Pairing of 27 active electrons in shells of a spherical metal cluster: quasi-spin bounds

Above two frozen levels, the model keeps five levels (1d, 2s, 1f, 2p, 1g) at ε = 0, 0.6, 1.6, 2.7, 3.4 (in model units), with room for 5, 1, 7, 3, 9 time-reversed pairs. Of the 27 electrons, one in 1g stays unpaired (seniority 1), and its fixed energy 3.4 is left out. With p_j pairs in level j, and S₊ = Σ S_j₊ creating a pair in any state,
H = 1.2 p₂ + 3.2 p₃ + 5.4 p₄ + 6.8 p₅ − G S₊S₋, G = 0.25.
Bound the lowest energy E in this sector.

Bounds are rounded outwards (lower ones down, upper ones up), and the terms that go into them to the safe side. Gaps come from the printed numbers, unless stated otherwise.

Blocking leaves Ω = 5, 1, 7, 3, 8 places for 13 pairs. The levels are quasi-spins 5/2, 1/2, 7/2, 3/2, 4, with S_j₊S_j₋ = p_j(Ω_j − p_j + 1). The Fermi sea p = (5, 1, 7, 0, 0) gives E ≤ 23.6 − 0.25·(5·1 + 1·1 + 7·1) = 20.35. The total quasi-spin is ≤ 12, so its Casimir gives S₊S₋ ≤ 13·12 = 156 and E ≥ 23.6 − 0.25·156 = −15.4. The state φ that attains 156 fills each level to 13/24, and has energy (13/24)·94.2 − 39 ≤ 12.03.

Pair vibrations (RPA). Close the lowest three levels, with 13 pairs and energy 23.6. Let b = S_j₋/√Ω_j above and S_j₊/√Ω_j below. Then b†b is at most the number of excitations and [b, b†] ≤ 1, so Bogoliubov's sum of squares for true bosons, if stable, still bounds H from below. Give the bosons the coupling 0.073, and bound the other 0.177 of G by the Casimir. The modes solve
5/z + 1/(z − 1.2) + 7/(z − 3.2) + 3/(5.4 − z) + 8/(6.8 − z) = 1/0.073.
At z = 4.337 the left side is at most 1.15288 + 0.31878 + 6.15656 + 2.82221 + 3.24808 < 1/0.073, so this chemical potential is stable, and the roots below that are ≤ 0.324, 1.289 and 4.337. Their shifts from the closed levels give the zero-point energy, so E ≥ 23.6 − (0.324 − 0) − (1.289 − 1.2) − (4.337 − 3.2) − 0.177·156 ≥ −5.57.

Cauchy–Schwarz. Here the hole ordering S₊S₋ = S₋S₊ + 2 does better. With weights w = 0.17, 0.05, 0.28, 0.15, 0.35 of sum 1, S₋S₊ ≤ Σ S_j₋S_j₊/w_j, so H ≥ Σ f_j(p_j) − 0.5 with convex f_j:
f₁ = −(0.25/0.17)(p + 1)(5 − p), increments −4.41, −1.47, 1.47, 4.41, 7.35
f₂ = 1.2 p − (0.25/0.05)(p + 1)(1 − p), increments 6.20
f₃ = 3.2 p − (0.25/0.28)(p + 1)(7 − p), increments −1.26, 0.52, 2.31, 4.09, 5.88, 7.66, 9.45
f₄ = 5.4 p − (0.25/0.15)(p + 1)(3 − p), increments 3.73, 7.07, 10.40
f₅ = 6.8 p − (0.25/0.35)(p + 1)(8 − p), increments 2.51, 3.94, 5.37, 6.80, 8.23, 9.66, 11.09, 12.51
The 13 smallest increments end at 5.88 (next: 6.20) and give p = (4, 0, 5, 1, 3), so E ≥ −7.353 − 5 + 5.285 − 1.267 + 6.114 − 0.5 ≥ −2.73.

Barta. No off-diagonal element of H is positive, so E is at least the least local energy Hψ/ψ of any ψ > 0. With the amplitude Π x_j^p_j on each placement of the 13 pairs, Hψ/ψ = Σ 2ε_j p_j − G[13 + (Σ p_j/x_j)(Σ (Ω_j − p_j) x_j)]. For x = 1, 0.88, 0.7, 0.44, 0.39, the five lowest of the 316 fillings p and the highest are
(5, 1, 7, 0, 0): 23.6 − 0.25·(13 + 16.137·4.44) ≥ 2.43
(5, 1, 4, 3, 0): 30.2 − 0.25·(13 + 18.669·5.22) ≥ 2.58
(5, 1, 6, 1, 0): 25.8 − 0.25·(13 + 16.981·4.7) ≥ 2.59
(5, 1, 5, 2, 0): 28 − 0.25·(13 + 17.825·4.96) ≥ 2.64
(0, 0, 2, 3, 8): 77 − 0.25·(13 + 30.189·9.38) ≥ 2.95
(0, 1, 7, 0, 5): 57.6 − 0.25·(13 + 23.957·7.49) ≥ 9.49
So E ≥ 2.43.

Two-level pieces. Write H as a sum of four pieces, each with one step of the spectrum and a share of G, so that E is at least the sum of their minima. With q pairs above level k, a piece is tridiagonal in q, for two quasi-spins that Perron–Frobenius makes maximal.
k | piece | quasi-spins | q | lowest ≥
1 | 1.2 q − 0.0275 S₊S₋ | 5/2, 19/2 | 8 to 13 | 6.485
2 | 2 q − 0.06 S₊S₋ | 3, 9 | 7 to 13 | 7.507
3 | 2.2 q − 0.1025 S₊S₋ | 13/2, 11/2 | 0 to 11 | −5.942
4 | 1.4 q − 0.06 S₊S₋ | 8, 4 | 0 to 8 | −5.171
Piece 1 has diagonal (6.8225, 7.8575, 9.0025, 10.2575, 11.6225, 13.0975) and off-diagonal −0.0275·(√495, √800, √891, √768, √455). Shifted by −6.485, its pivots are 0.338, 0.263, 0.220, 0.710, 4.32, 6.5 > 0.
Piece 2 has diagonal (8.6, 10.12, 11.88, 13.88, 16.12, 18.6, 21.32) and off-diagonal −0.06·(√528, 30, √1080, √1056, √840, √468). Shifted by −7.507, its pivots are 1.09, 0.874, 0.666, 0.532, 1.47, 9.03, 14 > 0.
Summing all four, E ≥ 2.87.

The projected BCS state (S₁₊ + 0.84 S₂₊ + 0.61 S₃₊ + 0.41 S₄₊ + 0.32 S₅₊)¹³|blocked⟩/13! has a squared norm of about 1.31, the t¹³ coefficient of (1 + t)⁵ (1 + 0.7056 t) (1 + 0.3721 t)⁷ (1 + 0.1681 t)³ (1 + 0.1024 t)⁸. It has ⟨p⟩ ≈ 4.13, 0.768, 4.40, 1.27, 2.43 and, from unrounded values, Σ 2ε_j⟨p_j⟩ ≤ 38.4041 and ⟨S₊S₋⟩ ≥ 131.9884, so E ≤ 38.4041 − 0.25·131.9884 ≤ 5.407. Barta's least and greatest local energies Hψ/ψ for a converged ψ > 0 (316 components, 20 ms) give 5.396 ≤ E ≤ 5.397, with ⟨p⟩ ≈ 4.14, 0.772, 4.41, 1.26, 2.42. That upper bound is a gain of 14.953 on the sea, of which this projected state misses 0.067%.

The column G = 0.25 gives the gap from each lower bound above to 5.397, as a share of that gain. The other two use their own gains, and retuned, unrounded bounds.
method | G = 0.0625 | G = 0.25 | G = 1 | time
Casimir | 3687% | 139% | 22% | <1 ms
bosons | 18% | 73% | 14% | 0.1 s
Cauchy–Schwarz | 394% | 54% | 32% | 50 ms
Barta | 497% | 20% | 0.85% | 30 ms
two-level pieces | 261% | 17% | 0.65% | 50 ms